Certified correlations of a spin-(½, ½, 1) Heisenberg strip with three sites, one triangle and one square per cell

Each cell n ∈ ℤ has spins aₙ, bₙ and cₙ of lengths ½, ½ and 1 (ħ = 1), and

H = Σₙ [aₙ·bₙ + aₙ·aₙ₊₁ + aₙ·bₙ₊₁ + bₙ·cₙ + 0.5 cₙ·cₙ₊₁ + cₙ·aₙ₊₂].

Bound the mean of O = cₙ·cₙ₊₁, averaged over n, in every ground state, and then other correlations.

Bounds, including those on probabilities, are rounded outwards (lower ones down, upper ones up). Widths and probabilities come from the printed bounds.

The spectrum of O runs from −2 to 1. A matrix-product state of bond dimension χ = 48 has energy at most U = −2.4463 per cell. A ground state of H is a trial state for H + tΣₙO, so if that operator's energy is at least L(t), then t⟨O⟩ ≥ L(t) − U.

For t = −0.5, that operator is the sum of the translates of

K = 0.12 a₁·b₁ + 0.88 a₂·b₂ + 0.52 a₁·a₂ + 0.48 a₂·a₃ + a₁·b₂ + 0.12 b₁·c₁ + 0.88 b₂·c₂ + c₁·a₃.

The lowest sectors of K begin at −2.424 for total spin ½, −2.4324 for 3/2 and −2.240 for 5/2. So ⟨O⟩ ≤ (−2.433 + 2.4463)/(−0.5) ≤ −0.026.

Averaged over translations, any state's density matrix on the consecutive sites c₁, a₂, b₂, c₂, a₃, b₃, c₃, a₄, b₄ (written c₁…b₄) has equal marginals on its first and last six spins. Minimizing the energy over all such matrices, at round values of t picked with hindsight from the optimization below, gives:

t | L(t) | ⟨O⟩
−1 | −2.357 | ≤ −0.089
−0.5 | −2.260 | ≤ −0.372
−0.2 | −2.4020 | ≤ −0.221
0.5 | −3.123 | ≥ −1.354
1 | −3.744 | ≥ −1.298
2 | −5.076 | ≥ −1.315

With t optimized for each side, and shown rounded, the interval closes as follows. Each row rests on separate certificates, which are not printed. Widths are fractions of the operator's spectral range.

best cluster tried of each length, by L(0) | L(0) | best t (lower, upper) | ⟨O⟩ | width | time
c₁…b₃ | −3.301 | 3.11, −1.188 | −1.888 to 0.505 | 80% | 0.1 s
a₁…a₃ | −2.853 | 1.73, −0.487 | −1.840 to −0.159 | 56% | 0.1 s
c₁…a₄ | −2.696 | 2.16, −0.46706 | −1.377 to −0.253 | 37% | 0.3 s
c₁…b₄ | −2.575 | 1.1, −0.39 | −1.297 to −0.404 | 30% | 0.8 s

Without any U, c₁…b₄ allows −1.501 to 1; with U = −1.74999 (χ = 1), −1.492 to 0.574; with U = −2.047 (χ = 2), −1.457 to 0.305; with U = −2.337 (χ = 4), −1.370 to −0.156; with U = −2.401 (χ = 8), −1.333 to −0.294.

The same method bounds other means. The last two columns, from the density matrix that gives L(0) and from the trial state, are uncertified.

operator | spectral range | proved on c₁…b₄ | width | at L(0) | trial state
aₙ·bₙ | 1 | −0.135 to 0.234 | 37% | 0.123 | 0.118
aₙ·aₙ₊₁ | 1 | −0.432 to −0.042 | 39% | −0.269 | −0.274
aₙ·bₙ₊₁ | 1 | −0.551 to −0.048 | 50% | −0.332 | −0.241
bₙ·cₙ | 1.5 | −0.993 to −0.600 | 26% | −0.872 | −0.871
cₙ·cₙ₊₁ | 3 | −1.297 to −0.404 | 30% | −0.958 | −0.889
cₙ·aₙ₊₂ | 1.5 | −0.943 to −0.440 | 34% | −0.746 | −0.734
cₙ·aₙ₊₁ | 1.5 | 0.085 to 0.485 | 27% | 0.355 | 0.358
aₙ·cₙ | 1.5 | −0.594 to 0.134 | 49% | −0.286 | −0.249
bₙ·aₙ₊₁ | 1 | −0.356 to 0.051 | 41% | −0.149 | −0.155

These averages over n have consequences. The spins bₙ and cₙ are entangled for at least some n, as −0.6 < −0.5, the limit for separable states. The spins cₙ and aₙ₊₂ add up to ½ with mean probability 62.6 to 96.2%. The signs of ⟨aₙ·bₙ⟩, ⟨aₙ·cₙ⟩ and ⟨bₙ·aₙ₊₁⟩ stay open.